A particle in a polyiamond of 22 triangles

▲A ▼B ▲C ▼D ▲E ▼F ▲G ··
▼H ▲I ▼J ▲K ▼L ▲M ▼N ▲O
▲P ▼Q ▲R ▼S ▲T ▼U ▲V ··

These equilateral triangles of side 1 are joined along their common edges. Bound the lowest eigenvalue λ₁ of the continuum −∇² with hard walls. Where is the particle?

Bounds are rounded outwards (lower ones down, upper ones up), and the tabulated levels μ are rounded down. Gaps come from the printed bounds.

The area is 11√3/2, so Faber–Krahn gives λ₁ ≥ 1.907. Along the three lattice directions, chord lengths ℓ are at most (4, 3, 3) in C, D, E, I, J, K, L, M, Q, R, S, T and U; (4, 3, 2) in A, B, F, G, H and N; (4, 3, 1) in P and V. Each chord costs at least π²/ℓ², |∇ψ|² is 2/3 of the three squared derivatives' sum, and no triangle, listed or not, has a smaller Σ1/ℓ² than the first, so λ₁ ≥ (2π²/3)(1/16 + 1/9 + 1/9) ≥ 1.873.

Crouzeix–Raviart functions are linear on each triangle and match only at edge midpoints. Their lowest level μ obeys μu = 16u − 4s, where s sums u over the other edges of an edge's two triangles. By Collatz–Wielandt, the largest s/u for any positive u on the 26 inner edges bounds μ from below:

edge | u | s | s/u ≤
AB | 14 | 14 + 32 = 46 | 3.286
AH | 14 | 14 + 33 = 47 | 3.358
BC | 32 | 14 + 38 + 59 = 111 | 3.469
CD | 38 | 32 + 59 + 40 = 131 | 3.448
CJ | 59 | 32 + 38 + 60 + 76 = 206 | 3.492
DE | 40 | 38 + 35 + 64 = 137 | 3.425
EF | 35 | 40 + 64 + 18 = 122 | 3.486
EL | 64 | 40 + 35 + 79 + 69 = 223 | 3.485
FG | 18 | 35 + 25 = 60 | 3.334
GN | 25 | 18 + 48 + 21 = 87 | 3.480
HI | 33 | 14 + 60 + 41 = 115 | 3.485
IJ | 60 | 59 + 33 + 41 + 76 = 209 | 3.484
IQ | 41 | 33 + 60 + 21 + 29 = 143 | 3.488
JK | 76 | 59 + 60 + 79 + 67 = 265 | 3.487
KL | 79 | 64 + 76 + 67 + 69 = 276 | 3.494
KS | 67 | 76 + 79 + 39 + 40 = 234 | 3.493
LM | 69 | 64 + 79 + 48 + 50 = 241 | 3.493
MN | 48 | 25 + 69 + 50 + 21 = 165 | 3.438
MU | 50 | 69 + 48 + 33 + 24 = 174 | 3.480
NO | 21 | 25 + 48 = 73 | 3.477
PQ | 21 | 41 + 29 = 70 | 3.334
QR | 29 | 41 + 21 + 39 = 101 | 3.483
RS | 39 | 67 + 29 + 40 = 136 | 3.488
ST | 40 | 67 + 39 + 33 = 139 | 3.475
TU | 33 | 50 + 40 + 24 = 114 | 3.455
UV | 24 | 50 + 33 = 83 | 3.459

So μ ≥ 16 − 4×276/79 = 160/79, from KL. Liu's bound 1/λ₁ ≤ 1/μ + (0.1893h)² allows for what such functions miss on triangles of side h. With h = 1 it gives λ₁ ≥ 1.888. From above, take a continuous piecewise linear ψ with these values on the lattice with h = 1/2, where dots lie on the wall:

     ·   ·   ·   ·   ·   ·   ·
   ·   4   7   9   9   8   4   ·
 ·   4  10  14  16  15  10   5   ·
   ·   7  14  18  18  14   8   3   ·
     ·   9  14  16  14   9   ·   ·   ·
   ·   3   7   9   9   7   3   ·
 ·   ·   ·   ·   ·   ·   ·   ·   ·

With Σψ² = 3475 and Σψψ′ = 8956 over neighbouring pairs, λ₁ ≤ 32(10425 − 8956)/(10425 + 8956) ≤ 2.426. On finer meshes, the same two methods give:

h | edges | μ | lower | upper | gap/upper | time
1/2 | 118 | 2.218 | 2.174 | 2.417 | 10% | 10 ms
1/4 | 500 | 2.2628 | 2.251 | 2.328 | 3.3% | 20 ms
1/8 | 2056 | 2.278 | 2.275 | 2.301 | 1.1% | 50 ms
1/16 | 8336 | 2.28438 | 2.2836 | 2.2927 | 0.40% | 0.5 s (also bounding λ₂ to λ₅)

Given λ₂ ≥ 4.68 from the last mesh, Lehmann–Goerisch with 1361 quartic functions narrows this to 2.288055 ≤ λ₁ ≤ 2.288087.

From the largest down, the probabilities in the best trial state, and in brackets those of the Crouzeix–Raviart eigenvector at h = 1 (both uncertified), are K 16.8% (15.9%), L 14.5% (14.4%), J 13.4% (12.3%), S 7.7% (7.4%), M 7.3% (8.9%), E 6.9% (6.4%), C 6.4% (5.5%), I 6.0% (6.0%), D 3.0% (2.8%), U 3.0% (3.8%), Q 2.6% (2.7%), T 2.4% (2.5%) and the other ten together 10.0% (11.4%).